Classical spins with pseudo-dipolar terms on the pyrochlore lattice, with J₁, J₂ and P₂

The infinite pyrochlore lattice has sites (0,0,0), (1,1,0), (1,0,1), (0,1,1), repeated with periods (2,2,0), (2,0,2) and (0,2,2), with metric R² = x² + y² + z². Each site has a classical unit vector S in three dimensions, and each pair of class 1 has the energy J₁ S·S′ and each pair of class 2 has the energy J₂ S·S′ + P₂(n·S)(n·S′). For the separation (x, y, z) from S to S′, n is the shortest integer vector along it.

class | R² | example | pairs per site
1 | 2 | (0,0,0) to (1,1,0) | 3
2 | 6 | (0,0,0) to (2,−1,1) | 6

Bound the ground-state energy per site, E₀, for (J₁, J₂, P₂) = (3, −2, −1), (6, −1, 1), (−5, 1, −2) and (−6, 1, 1).

Decimal bounds are rounded outwards (lower ones down, upper ones up). Gaps come from the printed bounds.

The Luttinger–Tisza method relaxes |S| = 1 on every site to ⟨|S|²⟩ = 1 on average. The energy is then a quadratic form in Fourier modes, so E₀ ≥ min λ(k), where λ is the lowest eigenvalue of Λ = ½ Σ M e^(ik·r), summed over the separations r from one sublattice to another, with M the matrix of a bond S·MS′. Here k·r = ux + vy + wz, and the sublattices are those of (0,0,0), (0,1,1), (1,0,1) and (1,1,0). The entries of Λ are too long to list.

Symmetric points of the zone, with some exact eigenvalues, are:
k₁ = (0°, 0°, 0°): −J₁ − 2J₂ − 10P₂ (×3), 2P₂ − J₁ − 2J₂ (×2), 8P₂ − J₁ − 2J₂, and six more
k₂ = (90°, 0°, 0°): J₁ − 2J₂ − 8P₂ (×2), J₁ − 2J₂ − 4P₂ (×2), J₁ − 2J₂ (×2), 2J₂ − J₁ (×2), 2J₂ + 4P₂ − J₁ (×2), 2J₂ + 8P₂ − J₁ (×2)
k₃ = (90°, 45°, 0°)
k₄ = (45°, 45°, 45°): −J₁ − 8P₂, 0 (×3), and eight more

For (3, −2, −1), the largest singular value of M is 3 in class 1 and 8 in class 2, so term by term E₀ ≥ −3·3 − 6·8 = −57.
In floating point, λ = −15.3578, −15, −13.8019, −9.5704 at the symmetric points. The least found is −16.2336, at k = (63.2°, 63.2°, 0°). A grid of N steps along each reciprocal period misses at most B(2π/N)²/8, where B sums bounds on Λ's second derivatives in those phases. With B = 237/4, the grids N = 8, 64, 8192 (refined only where needed, in interval arithmetic) have the least λ = −16.1512, −16.22462, −16.2336, and so prove E₀ ≥ −20.8, −16.297, −16.2337, in 20 s. The eigenvector there would need |S|² = (1.73, 0.27, 0.27, 1.73) on the sublattices.
Noncoplanar spins, optimized in the 12-site cell with periods (2,0,2), (0,4,0), (−2,2,4) (directions not listed), have energies per site, coupling by coupling, of (6.29213, −10.12105, −11.56785) and E ≤ −15.3967. So −16.2337 ≤ E₀ ≤ −15.3967. Relative to the size of the upper bound, the gaps were 270% (terms) and 5.4% (Luttinger–Tisza).

For (6, −1, 1), the largest singular value of M is 6 in class 1 and 5 in class 2, so term by term E₀ ≥ −3·6 − 6·5 = −48.
Here λ = −14, −8, −7.6959, −14 at the symmetric points. The least found is −14, at k₁ and k₄. With B = 39, the grids N = 8, 64, 256 each have the least λ = −14, and so prove E₀ ≥ −17.1, −14.047, −14.0030, in 30 s.
Coplanar spins with periods (2,2,0), (2,0,2), (0,2,2), pointing along [1,0,−1] at (0,0,0); [1,0,1] at (1,1,0); [−1,0,1] at (1,0,1); [−1,0,−1] at (0,1,1), have energies (−6, 2, −10) and E = −14. So −14.0030 ≤ E₀ ≤ −14. The gaps were 243% (terms) and 0.021% (Luttinger–Tisza, all from the grid and rounding).

For (−5, 1, −2), the largest singular value of M is 5 in class 1 and 11 in class 2, so term by term E₀ ≥ −3·5 − 6·11 = −81.
Here λ = −33.6577, −9, −13.3793, −22.3299 at the symmetric points. The least found is −33.6577, at k₁. With B = 321/4, the grids N = 8, 64, 8192 each have the least λ = −33.65766, and so prove E₀ ≥ −39.9, −33.755, −33.6577, in 4 s.
Noncoplanar spins with periods (2,2,0), (2,0,2), (0,2,2), pointing along [−163,1987,−163] at (0,0,0); [−163,1987,163] at (1,1,0); [163,1987,163] at (1,0,1); [163,1987,−163] at (0,1,1), have energies (−14.7344, 5.8938, −24.8170) and E ≤ −33.6576. So −33.6577 ≤ E₀ ≤ −33.6576. The gaps were 141% (terms) and 0.00030% (Luttinger–Tisza, all from the grid and rounding).

For (−6, 1, 1), the largest singular value of M is 6 in class 1 and 7 in class 2, so term by term E₀ ≥ −3·6 − 6·7 = −60.
Here λ = −6, −16, −18.4289, −22.7797 at the symmetric points. The least found is −22.7797, at k₄. With B = 54, the grids N = 8, 64, 8192 each have the least λ = −22.7797, and so prove E₀ ≥ −27.0, −22.845, −22.7798, in 20 s. The eigenvector at (45°, 45°, 45°) would need |S|² = (0, 4/3, 4/3, 4/3) on the sublattices.
Noncoplanar spins, optimized in the 32-site cell with periods (4,4,0), (4,0,4), (0,4,4) (directions not listed), have energies (−11.45264, 0, −10.42405) and E ≤ −21.8766. So −22.7798 ≤ E₀ ≤ −21.8766. The gaps were 174% (terms) and 4.1% (Luttinger–Tisza).